N-representability conditions along a potential curve: starting from one Si–O σ bond and one S–O σ bond of the molecule [SiH3]OS

We compare three geometries.
A. The molecule H₄OSSi (SMILES [SiH3]OS). Bond lengths in Å: Si–O 1.64; O–S 1.66.
B. The molecule H₄OSSi, with its Si–O bond stretched from 1.64 to 2.30 Å. Bond lengths in Å: O–S 1.66.
C. The molecule H₄OSSi, with its Si–O bond stretched from 1.64 to 4.15 Å. Bond lengths in Å: O–S 1.66.

We keep 4 electrons in 4 atom-centred combinations of RHF/cc-pVDZ orbitals, and freeze the other 38. They are 1 = sp(O→S), 2 = sp(S→O), 3 = sp(Si→O), 4 = sp(O→Si). At B, 3 = p(Si→O). At C, 3 = p(Si→O) and 4 = p(O→Si).

H = Σ h_pq E_pq + ½ Σ (pq|rs)(E_pq E_rs − δ_qr E_ps), where E_pq = a_p†a_q + b_p†b_q, and a and b annihilate up and down electrons. Our bounds are for this finite model, defined by these rounded integrals, with h_pq = h_qp, (pq|rs) = (qp|rs) = (rs|pq) and all others zero. Repulsion integrals under 3 were replaced by their mean field. All energies are in millihartree. H leaves out the nuclear repulsion and the frozen electrons' energy, which change with the geometry, so only the gaps can be compared between geometries. Each integral is given at A/B/C.
h11 = −2697/−2491/−2382, h22 = −1515/−1498/−1474, h33 = −1262/−1050/−665, h44 = −2925/−2476/−1994, h12 = −368/−367/−385, h13 = −46/18/1, h14 = −220/−216/−17, h23 = −82/−33/−10, h24 = −154/−139/11, h34 = −489/−192/−38
(11|11) = 947/933/946, (11|22) = 432/431/439, (11|33) = 329/256/140, (11|44) = 750/726/708, (22|22) = 549/554/563, (22|33) = 213/179/116, (22|44) = 331/347/355, (33|33) = 406/401/366, (33|44) = 409/309/149, (44|44) = 979/859/702
(12|12) = 19/20/19, (13|13) = 9/4/0, (14|14) = 75/66/56, (24|24) = 5/6/8, (34|34) = 20/11/0
(11|12) = 10/12/16, (11|13) = 38/19/4, (11|14) = 52/52/8, (11|23) = 0/−4/0, (11|24) = 17/10/−5, (11|34) = 23/3/0, (22|12) = 31/36/40, (22|13) = 18/5/0, (22|14) = 31/29/0, (22|23) = −7/−8/0, (22|24) = −8/−6/−6, (22|34) = 16/11/5, (33|12) = 3/0/0, (33|13) = −12/−7/0, (33|14) = −13/−8/0, (33|24) = 13/11/4, (33|34) = 29/12/−5, (44|12) = −13/−5/0, (44|13) = 11/6/0, (44|14) = −14/36/9, (44|24) = 33/21/0, (44|34) = 42/14/0
(12|14) = 11/8/0, (12|34) = 3/0/0, (13|14) = 8/0/0, (13|34) = −4/−4/0, (14|24) = −7/0/5

We want one set of conditions that bounds the energy E of the lowest singlet well at all three geometries. Which are needed where? The variational 2-RDM (two-electron reduced density matrix) lower bound, or bootstrap, is a semidefinite program. Its unknowns are the one- and two-body moments (expectation values), and it minimizes ⟨H⟩ under conditions that the true state meets. The moments that it finds, the minimizer, need not be those of any state. They can be taken real, and averaged over spin rotations. We start with the sum rules ⟨N⟩ = 4, ⟨E_pq N⟩ = 4⟨E_pq⟩ and ⟨S²⟩ = 0, and with ⟨O†O⟩ ≥ 0 for every O that removes two electrons (the P condition), adds two (Q) or moves one (G). At each step we try further conditions, going on to larger ones, up to a limit, if none gains much. We shortlist them by their results, and from that list keep the cheapest that lowers the largest gap at least half as much as the best.

For orbital 1, say, α1 = a1†a1, β1 = b1†b1, α1′ = 1 − α1, n1 = E11, q1 = n1 − 1, S1 is its spin, and s1 projects on single occupation. Numbers are computed in floating point unless they are called proved. Proved bounds are rounded outwards. Unproved energies and gains can be off by 1 in their last digit, as we round them so that they add up. Working uses the printed numbers, an expectation value given without working uses the unrounded moments, and a 0 may be a small number rounded.

The upper bounds come from trial states. Their main configurations are given as the number of electrons in each orbital, with their weights rounded down.
At A, the lowest singlet eigenvector is at −7586.048, with 1102 33.4%, 2002 22.6%, 1111 17.3%, 2011 15.5%, 0202 5.0%, 0211 2.0%.
At B, the lowest singlet eigenvector is at −6317.674, with 1102 33.3%, 1111 18.5%, 2002 18.4%, 2011 14.8%, 0202 6.1%, 0211 2.4%.
At C, the lowest singlet eigenvector is at −5299.620, with 1111 40.6%, 2011 32.0%, 1102 12.6%, 2002 5.5%, 0211 5.3%, 0202 3.0%.

Step 1. P, Q and G leave gaps of 0.288, 0.562 and 1.835.

We look at A. We show a few of the moments, rounded, in units of 10⁻⁴. We mostly pick ones that differ a lot from the trial state's, or that a test below depends on.
moment | meaning | trial state | minimizer
s2 | sp(S→O) singly occupied | 5239 | 5250
s3 | sp(Si→O) singly occupied | 3557 | 3571
s4 | sp(O→Si) singly occupied | 3516 | 3529
S1·S2 | spin correlation of sp(O→S) and sp(S→O) | −3903 | −3912
S3·S4 | spin correlation of sp(Si→O) and sp(O→Si) | −2614 | −2625
E41² | a pair from sp(O→S) to sp(O→Si) | −70 | −81
E43² | a pair from sp(Si→O) to sp(O→Si) | 2664 | 2639
Against the trial state, the minimizer changes the terms of H that move no electrons by −0.268. Among the others, it saves most on moving a pair from sp(O→S) to sp(O→Si) (−0.080), then a pair from sp(Si→O) to sp(O→Si) (−0.050), then two electrons from sp(O→S) and sp(S→O) to sp(O→Si) (−0.028).

We look at B.
moment | meaning | trial state | minimizer
S1·S4 | spin correlation of sp(O→S) and sp(O→Si) | 64 | 74
S2·S3 | spin correlation of sp(S→O) and p(Si→O) | 18 | 26
S3·S4 | spin correlation of p(Si→O) and sp(O→Si) | −2674 | −2695
E21² | a pair from sp(O→S) to sp(S→O) | 3376 | 3359
E41² | a pair from sp(O→S) to sp(O→Si) | −98 | −125
Against the trial state, the minimizer changes the terms of H that move no electrons by −0.77. Among the others, it saves most on moving a pair from sp(O→S) to sp(O→Si) (−0.18).

We look at C.
moment | meaning | trial state | minimizer
S1·S2 | spin correlation of sp(O→S) and sp(S→O) | −4005 | −4052
S1·S4 | spin correlation of sp(O→S) and p(O→Si) | 185 | 262
S2·S3 | spin correlation of sp(S→O) and p(Si→O) | 184 | 258
E21² | a pair from sp(O→S) to sp(S→O) | 3465 | 3401
E41² | a pair from sp(O→S) to p(O→Si) | −45 | −102
Against the trial state, the minimizer changes the terms of H that move no electrons by −3.44. Among the others, it saves most on moving a pair from sp(O→S) to p(O→Si) (−0.32), then a pair from sp(O→S) to sp(S→O) (−0.12).

To find the numbered tests, we scan thousands of simple inequalities at the minimizer, and pick a few that it breaks, favouring short ones with a large estimated gain.

Erdahl's T1 condition is ⟨O†O + OO†⟩ ≥ 0 for any sum O of products of three annihilators. The three-body terms cancel.
(1) This tests the amplitude for moving an electron from p(Si→O) to p(O→Si) with the T1 operators u = a1a2b3, v = a1a2b4 and w = b1a2a3, writing (u,v) for ⟨u†v + vu†⟩.
(u,u) = ⟨α1α2β3 + α1′α2′β3′⟩ = ⟨¼ + ¼ q1q2 + ¼ q1q3 + ¼ q2q3 + ⅓ S1·S2 − ⅓ S1·S3 − ⅓ S2·S3⟩ = 7
(v,v) = ⟨α1α2β4 + α1′α2′β4′⟩ = ⟨¼ + ¼ q1q2 + ¼ q1q4 + ¼ q2q4 + ⅓ S1·S2 − ⅓ S1·S4 − ⅓ S2·S4⟩ = 4
(w,w) = ⟨β1α2α3 + β1′α2′α3′⟩ = ⟨¼ + ¼ q1q2 + ¼ q1q3 + ¼ q2q3 − ⅓ S1·S2 − ⅓ S1·S3 + ⅓ S2·S3⟩ = 2880
(u,v) = ⟨−b4†b3 + b4†b3α1 + b4†b3α2⟩ = ⟨⅙ E43 + ⅓ E43q1 + ⅓ E43q2 + ⅙ E13E41 + ⅙ E23E42⟩ = −2
(u,w) = ⟨−a1†b3†b1a3⟩ = ⟨⅔ S1·S3⟩ = −179
(v,w) = ⟨−a1†b4†b1a3⟩ = ⟨−⅙ E43 − ⅙ E43q1 − ⅓ E13E41⟩ = −59
For O = 14u + 8v + w, (O,O) = 196(7) + 64(4) + 2880 + 224(−2) + 28(−179) + 16(−59) = −1896, which is impossible. The trial state gives 668.

T2 is like T1, but for products of a creator followed by two annihilators.
(2) This tests the amplitude for moving two electrons from sp(O→S) and p(Si→O) to sp(S→O) and p(O→Si) with the T2 operators u = E41a2, v = E42a1 and w = E32a2.
(u,u) = ⟨½ + ½ q1q2 − ½ q1q4 − ½ q2q4 − 2 S1·S4⟩ = 5000 + ½(−4580) − ½(159) − ½(−169) − 2(262) = 2191
(v,v) = ⟨½ + ½ q1q2 − ½ q1q4 − ½ q2q4 − 2 S2·S4⟩ = 5000 + ½(−4580) − ½(159) − ½(−169) − 2(−268) = 3251
(w,w) = ⟨½ − ½ s2 − ½ q2q3⟩ = 5000 − ½(5415) − ½(165) = 2210
(u,v) = ⟨−¼ − ¼ q1q2 + ¼ q1q4 + ¼ q2q4 − S1·S2 + S1·S4 + S2·S4⟩ = −2500 − ¼(−4580) + ¼(159) + ¼(−169) − (−4052) + 262 + (−268) = 2688.5
(u,w) = ⟨½ E41E23⟩ = ½(−3476) = −1738
(v,w) = ⟨−½ E21E43 − ½ E41E23⟩ = −½(7311) − ½(−3476) = −1917.5
For O = 8u − 6v + w, (O,O) = 64(2191) + 36(3251) + 2210 − 96(2688.5) + 16(−1738) − 12(−1917.5) = −3424, which is impossible. The trial state gives 2444.

Braces limit O to some orbitals. Three sets in braces give the orbitals for each of O's three factors. Doublet or quartet limits O to that spin.
A condition's cost is its number of Lagrange multipliers: one for an equation or inequality, and r(r + 1)/2 for each spin block with r rows, which makes 424 for P, Q and G. Its gain is the rise in the bound when we add it and solve again.
To search for good orbitals for a type of condition, we estimate the gains of many choices at one geometry, solve with up to three of the most promising, and list the best at that geometry. Other candidates may just take the orbitals of a numbered test. In all we solve with 16 conditions, and list 7.
condition | cost | gain at A | gain at B | gain at C | largest gap
(2) with any coefficients | 6 | 0.000 | 0.000 | 0.107 | 1.728
T1 on {1}{2}{3,4} | 13 | 0.000 | 0.000 | 0.215 | 1.620
doublet T1 on {2}{1,4}{1,2,4} | 21 | 0.023 | 0.013 | 0.452 | 1.383
T1 on {1,2}{1,2}{2,4} | 22 | 0.005 | 0.012 | 0.142 | 1.693
(2) for every choice of orbitals | 24 | 0.000 | 0.000 | 0.106 | 1.729
quartet T2 on {2,3,4} | 45 | 0.028 | 0.057 | 0.506 | 1.329
T1 on {2,3}{2,3}{1,3,4} | 58 | 0.146 | 0.203 | 0.587 | 1.248
We keep doublet T1 on {2}{1,4}{1,2,4}, and the gaps become 0.265, 0.549 and 1.383.

Step 2. The largest gap is at C.
moment | meaning | trial state | minimizer
q4 | excess electrons in p(O→Si) | 2069 | 2044
s4 | p(O→Si) singly occupied | 7813 | 7836
S2·S3 | spin correlation of sp(S→O) and p(Si→O) | 184 | 239
S2·S4 | spin correlation of sp(S→O) and p(O→Si) | −200 | −254
E21² | a pair from sp(O→S) to sp(S→O) | 3465 | 3407

(3) X = −q3 − q4, or 2 less the electrons in p(Si→O) and p(O→Si), takes integer values, so X² ≥ X.
⟨X⟩ = ⟨−q3 − q4⟩ = −(−2065) − 2044 = 21
⟨X²⟩ = ⟨2 − s3 − s4 + 2 q3q4⟩ = 20000 − 7823 − 7836 + 2(−2163) = 15
⟨½X(X − 1)⟩ = ½(15) − ½(21) = −3, which is impossible. The trial state gives 3.5.

(4) This tests the amplitude for moving two electrons from sp(O→S) and p(Si→O) to sp(S→O) and p(O→Si) with the T1 operators u = a1a2b3, v = a1b2a3 and w = a2b2a4.
(u,u) = ⟨α1α2β3 + α1′α2′β3′⟩ = ⟨¼ + ¼ q1q2 + ¼ q1q3 + ¼ q2q3 + ⅓ S1·S2 − ⅓ S1·S3 − ⅓ S2·S3⟩ = 6
(v,v) = ⟨α1β2α3 + α1′β2′α3′⟩ = ⟨¼ + ¼ q1q2 + ¼ q1q3 + ¼ q2q3 − ⅓ S1·S2 + ⅓ S1·S3 − ⅓ S2·S3⟩ = 2531
(w,w) = ⟨α2β2α4 + α2′β2′α4′⟩ = ⟨½ − ½ s2 + ½ q2q4⟩ = 2217
(u,v) = ⟨−a2†b3†b2a3⟩ = ⟨⅔ S2·S3⟩ = 160
(u,w) = ⟨a4†b2†b3a1⟩ = ⟨⅙ E21E43 + ⅓ E41E23⟩ = 51
(v,w) = ⟨a2†a4†a3a1⟩ = ⟨⅙ E21E43 − ⅙ E41E23⟩ = 1809
For O = 20u − 2v + w, (O,O) = 400(6) + 4(2531) + 2217 − 80(160) + 40(51) − 4(1809) = −3255, which is impossible. The trial state gives 1526.

We can ask that a few orbitals have a positive reduced density matrix, with only the electron numbers and spins that the other orbitals can complete. Its higher moments are new unknowns, shared with any other condition on those orbitals.
We solve with 18 conditions, and list 8.
condition | cost | gain at A | gain at B | gain at C | largest gap
(4) with any coefficients | 6 | 0.000 | 0.000 | 0.113 | 1.270
(3) for every choice of orbitals | 6 | 0.000 | 0.000 | 0.013 | 1.370
density matrix of {3,4} | 15 | 0.000 | 0.000 | 0.013 | 1.370
density matrix of {1,2} | 15 | 0.000 | 0.000 | 0.013 | 1.370
T1 on {1}{3}{2,3,4} | 18 | 0.000 | 0.000 | 0.134 | 1.249
T1 on {1,2,3} | 37 | 0.014 | 0.000 | 0.141 | 1.242
quartet T2 on {1,2,4} | 45 | 0.066 | 0.063 | 0.231 | 1.152
T2 on {3,4}†{1,2}{1,2,4} | 157 | 0.000 | 0.001 | 0.298 | 1.085
We keep quartet T2 on {1,2,4}, and the gaps become 0.199, 0.486 and 1.152.

Step 3. The largest gap is at C.
moment | meaning | trial state | minimizer
q1q3 | excess electrons in sp(O→S) times excess electrons in p(Si→O) | −220 | −166
q1q4 | excess electrons in sp(O→S) times excess electrons in p(O→Si) | 212 | 157
q2q4 | excess electrons in sp(S→O) times excess electrons in p(O→Si) | −219 | −166
E43 | an electron from p(Si→O) to p(O→Si) | 6572 | 6583
E21² | a pair from sp(O→S) to sp(S→O) | 3465 | 3405

We solve with 14 conditions, and list 7.
condition | cost | gain at A | gain at B | gain at C | largest gap
quartet T2 on {1,2,3} | 45 | 0.019 | 0.037 | 0.046 | 1.106
T1 on {1}{3,4}{1,2,3} | 51 | 0.037 | 0.017 | 0.081 | 1.071
density matrix of {1,2,4} | 78 | 0.098 | 0.253 | 0.566 | 0.586
doublet T1 on {1,3,4}{2,3,4}{2,3,4} | 153 | 0.116 | 0.264 | 0.303 | 0.849
doublet T1 | 210 | 0.135 | 0.312 | 0.445 | 0.707
all of T1 | 220 | 0.135 | 0.312 | 0.445 | 0.707
T2 on {3,4}†{1,2}{1,2,3,4} | 355 | 0.010 | 0.090 | 0.269 | 0.883
We keep the density matrix of {1,2,4}, and the gaps become 0.101, 0.233 and 0.586.

Step 4. The largest gap is at C.
moment | meaning | trial state | minimizer
q1q3 | excess electrons in sp(O→S) times excess electrons in p(Si→O) | −220 | −188
q1q4 | excess electrons in sp(O→S) times excess electrons in p(O→Si) | 212 | 180
q2q3 | excess electrons in sp(S→O) times excess electrons in p(Si→O) | 213 | 182
E43 | an electron from p(Si→O) to p(O→Si) | 6572 | 6600
E21² | a pair from sp(O→S) to sp(S→O) | 3465 | 3450

We solve with 8 conditions, and list 4.
condition | cost | gain at A | gain at B | gain at C | largest gap
density matrix of {2,3,4} | 78 | 0.086 | 0.173 | 0.562 | 0.060
density matrices of {1,2,3}, {1,3,4} and {2,3,4} | 234 | 0.100 | 0.233 | 0.586 | 0.001
quartet T2 | 300 | 0.065 | 0.139 | 0.447 | 0.139
T2 on {1,4}†{3,4}{1,2,3,4} | 355 | 0.009 | 0.012 | 0.295 | 0.291
We keep the density matrix of {2,3,4}, and the gaps become 0.015, 0.060 and 0.024.

T2′ extends T2 by letting each of its two squares add its own single annihilators, on any of the same orbitals, to O.
The non-parallelity error, the largest gap less the smallest, has gone from 1.547 to 0.045. For comparison, P, Q and G would leave 0.064, 0.174 and 0.707 with all of T1 at a cost of 220, or 0.000, 0.000 and 0.043 with all of T2′ at a cost of 2928.

For the conditions that we kept, the Lagrange multipliers write H as a constant plus terms with nonnegative expectation values (a sum-of-squares certificate, too long to print). Rounding them and the trial states, checking in exact arithmetic and rounding the result outwards proves −7586.064 ≤ E(A) ≤ −7586.048, −6317.734 ≤ E(B) ≤ −6317.673 and −5299.645 ≤ E(C) ≤ −5299.619.
Evaluating the certificate in the trial state shows where the remaining gap at B is, rounded so as to add up: 0.007 in P, 0.001 in Q, 0.050 in G, 0.001 in the density matrix of {1,2,4} and 0.001 in the density matrix of {2,3,4}. The other conditions have under 0.001 each.